Bounds on the width of the lowest band of a planar rotor in the potential −2 cos 2φ + 2 cos 3φ

A planar rotor has H = (n − g)² + V in units of its rotational constant, with V = −2 cos 2φ + 2 cos 3φ and n = −i d/dφ on functions of period 2π. A flux of g quanta threads its ring. V has a local minimum of −4.00 at φ = π; local minima of −1.42 at φ ≈ ±0.804; a local maximum of 0 at φ = 0; local maxima of 3.27 at φ ≈ ±1.94. Bound the width of the lowest band, Δ, which is the ground energy at g = ½ minus that at g = 0.

Bounds, including derived ones, are rounded outwards (lower ones down, upper ones up). The relative width of Δ's interval comes from the printed numbers.

Gauging g away makes ψ periodic at g = 0 and antiperiodic at g = ½. Let E₀ be the lowest periodic level, and E₊ and E₋ the lowest even and odd antiperiodic ones, so that Δ = min(E₊, E₋) − E₀. In z = cos φ, V = 8z³ − 4z² − 6z + 2. Each of these states has the sign of a known function G, so μₜ = ∫zᵗ Gψ dφ are moments of a positive measure (Handy and Bessis). Write (H − E)Gh = GR, with primes for d/dz. Then ∫GRψ = 0 for h = zᵗ is their recursion, and their Hankel minors are nonnegative.
For E₀, with G = 1 and μ₀ = 1:
  R = (z² − 1)h″ + zh′ + (8z³ − 4z² − 6z + 2 − E)h
  8μₜ₊₃ − 4μₜ₊₂ − 6μₜ₊₁ + [(t² + 2) − E]μₜ − t(t − 1)μₜ₋₂ = 0
  μ₃ = −0.25 + 0.125E + 0.75μ₁ + 0.5μ₂
  μ₄ = (−2 + E + 2Eμ₁ + 16μ₂)/16
  μ₅ = (2E + 9μ₁ + Eμ₁ + 2μ₂ + 2Eμ₂)/16
  μ₂μ₄ − μ₃² = (−4 + 4E − E² + 24μ₁ − 12Eμ₁ + 8μ₂ − 4Eμ₂ − 36μ₁² − 48μ₁μ₂ + 8Eμ₁μ₂ + 48μ₂²)/64 ≥ 0
For E₊, with G = cos(φ/2) and μ₀ = 1:
  R = (z² − 1)h″ + (2z − 1)h′ + (8z³ − 4z² − 6z + 2.25 − E)h
  8μₜ₊₃ − 4μₜ₊₂ − 6μₜ₊₁ + [0.25(4t² + 4t + 9) − E]μₜ − tμₜ₋₁ − t(t − 1)μₜ₋₂ = 0
  μ₃ = (−9 + 4E + 24μ₁ + 16μ₂)/32
  μ₄ = (−1 + 4E − 10μ₁ + 8Eμ₁ + 64μ₂)/64
  μ₅ = (2 + 8E + 47μ₁ + 4Eμ₁ − 10μ₂ + 8Eμ₂)/64
  μ₂μ₄ − μ₃² = (−81 + 72E − 16E² + 432μ₁ − 192Eμ₁ + 272μ₂ − 64Eμ₂ − 576μ₁² − 928μ₁μ₂ + 128Eμ₁μ₂ + 768μ₂²)/1024 ≥ 0
For E₋, with G = sin(φ/2) and μ₀ = 1:
  R = (z² − 1)h″ + (2z + 1)h′ + (8z³ − 4z² − 6z + 2.25 − E)h
  8μₜ₊₃ − 4μₜ₊₂ − 6μₜ₊₁ + [0.25(4t² + 4t + 9) − E]μₜ + tμₜ₋₁ − t(t − 1)μₜ₋₂ = 0
  μ₃ = (−9 + 4E + 24μ₁ + 16μ₂)/32
  μ₄ = (−17 + 4E − 10μ₁ + 8Eμ₁ + 64μ₂)/64
  μ₅ = (−6 + 8E + 15μ₁ + 4Eμ₁ − 10μ₂ + 8Eμ₂)/64
  μ₂μ₄ − μ₃² = (−81 + 72E − 16E² + 432μ₁ − 192Eμ₁ + 16μ₂ − 64Eμ₂ − 576μ₁² − 928μ₁μ₂ + 128Eμ₁μ₂ + 768μ₂²)/1024 ≥ 0

An h with R > 0 contradicts this, and so excludes E. For G = 1 and E = −0.93,
  h = z⁷ − 2z⁶ + z⁵ − z⁴ + 3.3z³ − 3.3z² + 2z − 1.62
  h′ = 7z⁶ − 12z⁵ + 5z⁴ − 4z³ + 9.9z² − 6.6z + 2
  h″ = 42z⁵ − 60z⁴ + 20z³ − 12z² + 19.8z − 6.6
  R = 8z¹⁰ − 20z⁹ + 10z⁸ + 51.93z⁷ − 53.46z⁶ − 47.67z⁵ + 50.47z⁴ + 18.209z³ − 16.389z² − 2.22z + 1.8534
R is positive for −1 < z < 1, with minimum 0.018 at z ≈ −0.955. Here h < 0, so the local energy E + R/h is below E, and E₀ < −0.93.
For G = sin(φ/2) and E = −1.1,
  h = −z⁵ + 0.3z³ + 1.6z² + 0.6z + 0.82
  h′ = −5z⁴ + 0.9z² + 3.2z + 0.6
  h″ = −20z³ + 1.8z + 3.2
  R = −8z⁸ + 4z⁷ + 8.4z⁶ − 21.75z⁵ − 8.4z⁴ + 19.165z³ + 8.98z² − 0.31z + 0.147
R is positive for −1 < z < 1, with minimum 0.0090 at z ≈ −0.744. As h > 0 too, the local energy E + R/h exceeds E, and E₋ > −1.1 (Barta).
The table has the best bounds found as more moments are used, each with an exactly checked h. Diagonalization guides the search for E.

moments up to | E₀ | E₊ | E₋ | Δ | seconds
z⁴ | [−3.57, 2.74] | [−2.50, 0.85] | [−3.41, 3.28] | ≤ 4.42 | 0.1
z⁶ | [−1.76, 0.03] | [−0.25, 0.46] | [−1.58, 0.26] | ≤ 2.02 | 0.2
z⁸ | [−1.18, −0.69] | [−0.15, −0.054] | [−1.08, −0.84] | ≤ 0.34 | 0.1
z¹⁰ | [−0.996, −0.944] | [−0.0955, −0.0929] | [−0.971, −0.948] | ≤ 0.048 | 0.2
z¹² | [−0.9723, −0.9686] | [−0.09414, −0.09380] | [−0.9593, −0.9578] | [0.0093, 0.0145] | 0.2
z¹⁶ | [−0.9704751, −0.9704667] | [−0.09397850, −0.09397802] | [−0.9585337, −0.9585309] | [0.0119330, 0.0119442] | 0.3

The last interval for Δ has a width of 9.4×10⁻⁴ times its midpoint. At g = ½ the ground state is odd about φ = 0 in this gauge, and the first excitation energy lies in [0.86455240, 0.86455568].

The same method gives Δ as the moment of inertia is scaled, with V and the unit of energy kept.

factor | Δ
0.5 | [0.2410426, 0.2410437]
1 | [0.0119330, 0.0119442]
2 | [0.000070308, 0.000070343]
3 | [0.00000137304, 0.00000137390]